Stretching zero-point energy of acrylamide

Consider the 9 bonds of acrylamide (SMILES C=CC(N)=O), with the dihedral O–C–C–C near 0°, leaving out all other motion: 1 is C–C (1.501 Å, a = 1.86 Å⁻¹); 2 is C–C (1.336 Å, a = 1.84 Å⁻¹); 3 is C–O (1.219 Å, a = 2.23 Å⁻¹); 4 is C–N (1.368 Å, a = 2.05 Å⁻¹); 5 is C–H (1.096 Å, a = 1.93 Å⁻¹); 6 is C–H (1.094 Å, a = 1.9 Å⁻¹); 7 is C–H (1.093 Å, a = 1.91 Å⁻¹); 8 is N–H (1.011 Å, a = 2.13 Å⁻¹); 9 is N–H (1.013 Å, a = 2.11 Å⁻¹). With Δrᵢ a bond's extension and aᵢ its Morse parameter, let xᵢ = aᵢΔrᵢ ∈ ℝ, pᵢ = −i∂/∂xᵢ and yᵢ = 1 − exp(−xᵢ). Wilson's kinetic matrix and B3LYP/def2-SVP force constants, rounded and without couplings under 0.4%, give symmetric matrices g and f. In cm⁻¹, H = p·gp + y·fy, with

p·gp = 9.72p₁² + 9.51p₂² + 12.2p₃² + 11p₄² + 67.5p₅² + 65.5p₆² + 66.1p₇² + 81.3p₈² + 79.8p₉² − 4.9(p₁p₂ + p₄p₉ + p₆p₇) − 6.4p₁p₃ − 4.4p₁p₄ − 4.8(p₁p₅ + p₂p₆) − 5.1p₂p₅ − 5.2p₂p₇ − 6.9p₃p₄ − 5.7p₄p₈ − 5.3p₈p₉,
y·fy = 34200y₁² + 73600y₂² + 65400y₃² + 42500y₄² + 36900y₅² + 39200y₆² + 38900y₇² + 41600y₈² + 42000y₉² + 5200y₁y₂ + 9900y₁y₃ + 6100y₁y₄ − 700y₁y₆ − 1100y₂y₃ − 1000y₂y₄ + 1100y₂y₅ + 1300y₂y₆ + 690y₂y₇ + 14000y₃y₄ + 500y₄y₅ + 920y₄y₉ − 570y₈y₉.

Bound its lowest eigenvalue E. All claims are about this model, not about experiment.

Bounds, including any figure marked "at least", are rounded outwards (lower ones down, upper ones up); within lower bounds, ε and d·η/2 are rounded up, and the bonds' energies down. The percentages below come from the printed numbers.

Uncoupled, each bond would be a Morse oscillator with energy √(gᵢᵢfᵢᵢ) − gᵢᵢ/4, in all 574.132 + 834.244 + 890.191 + 680.990 + 1561.336 + 1585.998 + 1586.999 + 1818.718 + 1810.788 = 11343.396. Since |2gᵢⱼpᵢpⱼ| ≤ ε(gᵢᵢpᵢ² + gⱼⱼpⱼ²) for ε = |gᵢⱼ|/√(gᵢᵢgⱼⱼ), and likewise for f, paying for the cross terms leaves the shares (0.144, 0.443, 0.408, 0.31, 0.805, 0.865, 0.858, 0.871, 0.884) of the gᵢᵢ and (0.752, 0.9, 0.754, 0.759, 0.982, 0.977, 0.993, 0.993, 0.982) of the fᵢᵢ. So E ≥ 189.38 + 527.21 + 494.18 + 330.8 + 1389.61 + 1458.89 + 1465.93 + 1692.61 + 1688.08 = 9236.69, and with one quantum in bond 1 the next level is at least 9613.35.

Completing a square with any vector field F(x) gives p·gp ≥ div F − F·g⁻¹F. Take F = N(y − η) for a matrix N with diagonal d, so that div F = Σdᵢ(1 − yᵢ), and put η = f⁻¹d/2. What remains is a quadratic form, and

E ≥ tr N − d·η/2 whenever f − Nᵀg⁻¹N ⪰ 0.

For N = diag(275.6, 540.3, 612.4, 401.2, 1436.7, 1502.6, 1498.4, 1723.6, 1729.9) that matrix has the pivots 23500, 38400, 23800, 22500, 4040, 3570, 1910, 3090, 1.59, and E ≥ 9720.7 − 81.86. The choice N = √(gf) makes the matrix vanish. Its trace is half the sum of the harmonic frequencies 920.6, 1336.4, 1663.7, 1791.4, 3150.8, 3165.5, 3265.2, 3599.3, 3743.1, which before their rounding is at least 11318.01. It has d = (534.59, 822.48, 863.85, 649.66, 1576.33, 1600.91, 1602.03, 1838.22, 1829.95) and η = (0.00631, 0.00501, 0.00553, 0.00598, 0.0212, 0.0204, 0.0205, 0.0222, 0.0219), whose unrounded values give d·η/2 ≤ 98.06.

From above, take the product of exp(−bᵢ(1 − mᵢ)xᵢ + bᵢyᵢ), with b = (59.32, 87.97, 73.22, 62.16, 23.38, 24.46, 24.26, 22.62, 22.94) and means ⟨y⟩ = m = (0.00687, 0.00509, 0.00568, 0.00631, 0.0213, 0.0204, 0.0206, 0.0223, 0.0219). Its energy is 5622.84 (kinetic) + 5623.17 (variances) + 99.13 (m·fm). Ritz's method multiplies it by polynomials in y. Each distance below is to the best opposite bound, 11219.95 or 11220.48, relative to the anharmonic correction 98.06.

method | bound | distance | time
N diagonal | ≥ 9638.84 | 1610% | 60 ms
N on bonds that meet (33 entries) | ≥ 11183.6 | 38% | 50 ms
N full (81 entries) | ≥ 11219.95 | 0.54% | 50 ms
degree 0 (1 function) | ≤ 11345.2 | 128% | 50 ms
degree 2 (55 functions) | ≤ 11231.3 | 12% | 70 ms
degree 4 (715 functions) | ≤ 11221.5 | 1.6% | 100 ms
degree 6 (5005 functions) | ≤ 11220.48 | 0.54% | 600 ms

Temple's inequality cannot start, since 9613.35 is 1610 below the trial energy. So 11219.95 ≤ E ≤ 11220.48 for acrylamide, and the uncoupled value is too high by at least 120.

Forcing some entries of N to zero, and maximizing its trace again, shows what the 5 kinds of pair with the largest |NᵢⱼNⱼᵢ| are worth; the loss is the fall in the lower bound. Couplings are relative to the geometric mean of the diagonal, and the correlation of the y's is the Ritz state's.

pairs | bonds | in g | in f | correlation | loss
(1,3) | C–C, C–O | −0.294 | 0.105 | −0.199 | 150
(3,4) | C–O, C–N | −0.298 | 0.133 | −0.215 | 150
(1,2) | C–C, C–C | −0.255 | 0.052 | −0.161 | 130
(1,4) | C–C, C–N | −0.213 | 0.080 | −0.156 | 110
(2,7) | C–C, C–H | −0.104 | 0.006 | −0.053 | 100

For other masses, recalculate the full N, and the Ritz value at degree 6 with b and m adapted to the new g. A deuteron on bond 5 makes g₅₅ = 36.37 and 10803.50 ≤ E ≤ 10804.05. A deuteron on bond 6 makes g₆₆ = 35.33 and 10799.59 ≤ E ≤ 10800.13. A deuteron on bond 7 makes g₇₇ = 35.61 and 10798.38 ≤ E ≤ 10798.92. A deuteron on bond 8 makes g₈₈ = 43.39 and 10731.77 ≤ E ≤ 10732.31. A deuteron on bond 9 makes g₉₉ = 42.59 and 10734.16 ≤ E ≤ 10734.70. In this model deuterium therefore prefers bond 8 (N–H), by at least 1.8 cm⁻¹.

Gaps and ratios use the printed bounds unless stated. Intermediate decimals and uncertified values are each rounded from full precision. The final lower bound is that of the full N, kept to eight decimals.